Two-sided bounds for a Dirac particle in a logarithmically softened charge

In the continuum in two dimensions (ħ = c = 1, unit mass), the radial Dirac equations are G′ + κG/r = (1 + E − V)F and F′ − κF/r = (1 − E + V)G, with V = −0.5 ln(1 + 4/r). Bound the lowest level above −1 for κ = −1/2 and κ = −3/2. Errors are relative to the binding energy 1 − E.

Bounds are rounded outwards (lower ones down, upper ones up). Errors come from the printed numbers.

Eliminating F shows that Q = ∫[(G′ + κG/r)²/(1 + E − V) + (1 − E + V)G²] dr vanishes on an eigenfunction. Its denominator is positive for E > −1, as V ≤ 0. Completing the square with any guess y(r) for −F/G gives Q ≥ ∫(1 + y²)(L − E)G² dr, where L = V + (1 − y² + y′ − 2κy/r)/(1 + y²). So E ≥ inf L. Since Q falls as E rises, any G with Q < 0 at a trial energy under 1 puts a level below it (Talman's minimax). Averages are taken in G². From a simple start, and with coefficients from convex optimization, each step adds the term that does best and can be rounded and proved in interval arithmetic, with near ties going to the shorter formula. A few of the others, picked by rank, are compared with it, using unrounded and uncertified optima. The tables give L at a few radii, the lower bound's error, and the time to round and prove it. Errors are measured from the middle of a validated node count's interval.

Take κ = −1/2.
1. With y = 0.3, L = V + (0.91 + 0.3/r)/1.09 ≥ 0.274, tightest at r ≈ 0.64.
2. Adding r/(1 + r) removes 95% of the error. That gain would be 95% as large with e^(−r) and 50% with r/√(25 + r²). With y = 0.05 + 0.483r/(1 + r), y′ + y/r = 0.05/r + 0.483(2 + r)/(1 + r)² and L ≥ 0.4155, tightest at r ≈ 0.19 and 1.5.
3. Adding r/√(1 + r²) removes 66% of the error. That gain would be 66% as large with r/(4 + r²) and 25% with e^(−20r). With y = 0.043 + 0.63r/(1 + r) − 0.0964r/√(1 + r²), y′ + y/r = 0.043/r + 0.63(2 + r)/(1 + r)² − 0.0964(2 + r²)/(1 + r²)^(3/2) and L ≥ 0.4206, tightest at r ≈ 0.22 and 2.1.
4. Adding r/(0.05 + r) removes 64% of the error. That gain would be 69% as large with r/(0.0025 + r²) and 26% with e^(−0.5r). With y = 0.001 + 0.63r/(1 + r) − 0.1r/√(1 + r²) + 0.0447r/(0.05 + r), y′ + y/r = 0.001/r + 0.63(2 + r)/(1 + r)² − 0.1(2 + r²)/(1 + r²)^(3/2) + 1.788(1 + 10r)/(1 + 20r)² and L ≥ 0.42228, tightest at r ≈ 0.71 and 2.1.
A node count gives 0.423228 < E < 0.423229.
step | L(0.1) | L(0.55) | L(1.3) | L(2.4) | L(4) | error | time
1 | 1.730 | 0.279 | 0.344 | 0.459 | 0.557 | 26% | 9 ms
2 | 0.4523 | 0.4254 | 0.4161 | 0.4220 | 0.4413 | 1.3% | 50 ms
3 | 0.4485 | 0.4210 | 0.4216 | 0.4209 | 0.4261 | 0.46% | 0.1 s
4 | 0.42588 | 0.42273 | 0.42296 | 0.42249 | 0.42767 | 0.16% | 0.4 s
G = √r e^(−0.67r) has ⟨V⟩ ≈ −0.778399 and ⟨0.67²/(1.4289 − V)⟩ ≈ 0.207244, whose sum is below −0.5711, so E ≤ 0.4289 (0.98%). G = √r e^(−0.775√(r² + 0.36)) has ⟨V⟩ ≈ −0.7832836 and ⟨(0.775r/√(0.36 + r²))²/(1.42365 − V)⟩ ≈ 0.2069248, whose sum is below −0.57635, so E ≤ 0.42365 (0.073%). The Schrödinger equation gives about 0.42957, rest mass included, which these bounds exclude even without the node count.

Take κ = −3/2.
1. With y = 0.28, L = V + (0.9216 + 0.84/r)/1.0784 ≥ 0.688, tightest at r ≈ 2.6.
2. Adding 1/(2 + r) removes 98% of the error. That gain would be 94% as large with e^(−0.5r). With y = 0.396 − 0.6594/(2 + r), y′ + 3y/r = 1.188/r − 1.3188(3 + r)/(r(2 + r)²) and L ≥ 0.71737, tightest at r ≈ 1.5 and 4.1.
3. Adding r/(1 + r²) removes 67% of the error. That gain would be 92% as large with r e^(−r). With y = 0.3999 − 8/(11(2 + r)) + 0.03044r/(1 + r²), y′ + 3y/r = 1.1997/r − 16(3 + r)/(11r(2 + r)²) + 0.06088(2 + r²)/(1 + r²)² and L ≥ 0.71767, tightest at r ≈ 0.44, 1.9 and 5.6.
A node count gives 0.7178181 < E < 0.7178182.
step | L(0.8) | L(1.9) | L(3.2) | L(5.1) | L(8) | error | time
1 | 0.932 | 0.698 | 0.693 | 0.718 | 0.749 | 11% | 20 ms
2 | 0.72265 | 0.71749 | 0.71745 | 0.71746 | 0.71835 | 0.16% | 0.1 s
3 | 0.71940 | 0.71768 | 0.71781 | 0.71769 | 0.71786 | 0.053% | 0.3 s
G = r^(3/2) e^(−0.56r) has ⟨V⟩ ≈ −0.427848 and ⟨0.56²/(1.719 − V)⟩ ≈ 0.146816, whose sum is below −0.281, so E ≤ 0.719 (0.42%). G = r^(3/2) e^(−0.618√(r² + 1.44)) has ⟨V⟩ ≈ −0.43186872 and ⟨(0.618r/√(1.44 + r²))²/(1.717901 − V)⟩ ≈ 0.14976916, whose sum is below −0.282099, so E ≤ 0.717901 (0.029%).

Without the node counts, the best bounds above put E(−3/2) − E(−1/2) between 0.2940 and 0.2957.